Six-state clock model on the compressed body-centred tetragonal lattice, with J₁, J₂ and J₃

The infinite compressed body-centred tetragonal lattice consists of the integer points (x, y, z) with all three coordinates even or all odd, with metric R² = 2x² + 2y² + z². Each site has an angle φ that is a multiple of 60°, and H = Σ 2J cos(φᵢ − φⱼ), counting each pair once, with couplings labelled by symmetry class.

class | R² | example | pairs per site
1 | 4 | (0,0,0) to (0,0,2) | 1
2 | 5 | (0,0,0) to (1,1,1) | 4
3 | 8 | (0,0,0) to (2,0,0) | 2

Bound the ground-state energy per site, E₀, for (J₁, J₂, J₃) = (1, 1, 1), (−12, −3, 5), (3, −2, −1) and (3, 2, −1).

With spatial averages C = ⟨2cos(φᵢ − φⱼ)⟩, the energy per site is E = J₁C₁ + 4J₂C₂ + 2J₃C₃. An inequality that holds in every state of a small cluster can be averaged over all the cluster's symmetry images. That makes it a linear constraint on these moments in any configuration, periodic or not. Below, a, b, c, … are the values on a cluster's sites, in order, and brackets give the classes of their pairs. Each step adds a constraint that the last optimum violates, and minimizes E again. The steps were picked from a wider search, with the final certificate known.

For (1, 1, 1), E = C₁ + 4C₂ + 2C₃. Term by term, E ≥ −14 at the moments (C₁, C₂, C₃) = (−2, −2, −2).
On the triangle a (0,0,0), b (2,0,0), c (1,1,1) [ac, bc in class 2; ab in 3], with [ab] for 2cos(a − b), 2[ab] + 3[ac] + 3[bc] ≥ −8 in all 6³ states, so L₁ = 4 + 3C₂ + C₃ ≥ 0. It was −4 at the last optimum; now linear programming gives E ≥ −26/3 at (−2, −2/3, −2).
On the sites of L₁, 2[ab] + [ac] + [bc] ≥ −4 in all 6³ states, so L₂ = 2 + C₂ + C₃ ≥ 0. It was −2/3; now E ≥ −8 at (−2, −1, −1).
On the triangle a (0,0,0), b (1,1,1), c (0,0,2) [ac in 1; ab, bc in 2], [ab] + 2[ac] + [bc] ≥ −4 in all 6³ states, so L₃ = 2 + C₁ + C₂ ≥ 0. It was −1; now E ≥ −7 at (−1, −1, −1).
On the tetrahedron a (1,1,−1), b (0,0,0), c (2,0,0), d (1,1,1) [ad in 1; ab, ac, bd, cd in 2; bc in 3], 3[ab] + 3[ac] + 4[ad] + 2[bc] + 3[bd] + 3[cd] ≥ −12 in all 6⁴ states, so L₄ = 6 + 2C₁ + 6C₂ + C₃ ≥ 0. It was −3; now E ≥ −6 at (−2, 0, −2).
The certificate is E + 6 = L₂ + (1/2)L₄ + (1/2)(2 + C₃), in which no term is negative. From above, a search of periodic cells suggests φ = 300° where x + y + z ≡ 0 mod 4; φ = 240° for 1; φ = 120° for 2; otherwise φ = 60° (4-site cell). Per cell 2cos(φᵢ − φⱼ) sums to −8 over 4, 0 over 16 and −16 over 8 pairs, which matches the optimum, so E₀ = −6.
Relative to the ordering energy (a uniformly random configuration’s energy minus this one’s), 6, the gap went 133%, 44%, 33%, 17%, 0, and dropping one constraint reopens it to 11% (L₂) or 17% (L₄). For general couplings the multipliers are 4J₂ − 3J₁ on L₂, J₁/2 on L₄ and (5J₁ − 8J₂ + 4J₃)/2 on (2 + C₃). Varying J₃ alone, the proof holds for J₃ ≥ 3/4.

For (−12, −3, 5), E = −12C₁ − 12C₂ + 10C₃. With L₁ to L₄, E ≥ −68 at (2, 2, −2).
On the sites of L₁, 2[ab] − [ac] − [bc] ≥ −4 in all 6³ states, so L₅ = 2 − C₂ + C₃ ≥ 0. It was −2; now E ≥ −48 at (2, 2, 0).
On the sites of L₁, 2[ab] − 3[ac] − 3[bc] ≥ −8 in all 6³ states, so L₆ = 4 − 3C₂ + C₃ ≥ 0. It was −2; now E ≥ −46 at (2, 1, −1).
On the tetrahedron a (0,0,0), b (2,0,0), c (1,−1,1), d (1,1,1) [ac, ad, bc, bd in 2; ab, cd in 3], [ab] − [ac] − [ad] − [bc] − [bd] + [cd] ≥ −4 in all 6⁴ states, so L₇ = 2 − 2C₂ + C₃ ≥ 0. It was −1; now E ≥ −44 at (2, 0, −2).
The certificate is E + 44 = 6L₇ + 12(2 − C₁) + 4(2 + C₃). Take φ = 180° where x − y ≡ 0 mod 4; otherwise φ = 0° (2-site cell). Per cell 2cos(φᵢ − φⱼ) sums to 4 over 2, 0 over 8 and −8 over 4 pairs, which matches the optimum, so E₀ = −44.
Relative to the ordering energy, 44, the gap went 55%, 9.1%, 4.5%, 0, and dropping one constraint reopens it to 4.5% (L₇). The simpler choice of φ = 0° everywhere has moments (2, 2, 2), so the certificate's nonzero term is 2 + C₃ = 4, and it lies 4·4 = 16 above the lower bound.

For (3, −2, −1), E = 3C₁ − 8C₂ − 2C₃. With L₁ to L₇, E ≥ −26 at (−2, 2, 2).
On the sites of L₃, −3[ab] + 2[ac] − 3[bc] ≥ −8 in all 6³ states, so L₈ = 4 + C₁ − 3C₂ ≥ 0. It was −4; now E ≥ −46/3 at (−2, 2/3, 2).
On the sites of L₃, −[ab] + 2[ac] − [bc] ≥ −4 in all 6³ states, so L₉ = 2 + C₁ − C₂ ≥ 0. It was −2/3; now E ≥ −15 at (−1, 1, 2).
The certificate is E + 15 = (5/2)L₈ + (1/2)L₉ + 2(2 − C₃). Take φ = 300° where z ≡ 0 mod 6; φ = 240° for 5; φ = 180° for 4; φ = 120° for 3; φ = 60° for 2; otherwise φ = 0° (6-site cell). Per cell 2cos(φᵢ − φⱼ) sums to −6 over 6, 24 over 24 and 24 over 12 pairs, which matches the optimum, so E₀ = −15.
Relative to the ordering energy, 15, the gap went 73%, 2.2%, 0, and dropping one constraint reopens it to 33% (L₈) or 2.2% (L₉). For general couplings the multipliers are (−J₁ − 4J₂)/2 on L₈, (3J₁ + 4J₂)/2 on L₉ and −2J₃ on (2 − C₃). Varying J₃ alone, the proof holds for J₃ ≤ 0.

For (3, 2, −1), E = 3C₁ + 8C₂ − 2C₃. With L₁ to L₉, E ≥ −15 at (−1, −1, 2).
The certificate is E + 15 = (1/2)L₃ + (5/4)L₄ + (13/4)(2 − C₃). Take φ = 240° where z ≡ 0 mod 3; φ = 120° for 2; otherwise φ = 0° (3-site cell). Per cell 2cos(φᵢ − φⱼ) sums to −3 over 3, −12 over 12 and 12 over 6 pairs, which matches the optimum, so E₀ = −15.
Relative to the ordering energy, 15, dropping one constraint reopens the gap to 2.2% (L₃) or 33% (L₄). As C₁ = −1 + (3/2)L₃ − (1/4)L₄ − (1/4)(2 − C₃), any configuration within ε of E₀ has −1 − (1/5)ε ≤ C₁ ≤ −1 + 3ε.

The searches whose results were kept took 0.1 s, with candidate clusters already listed.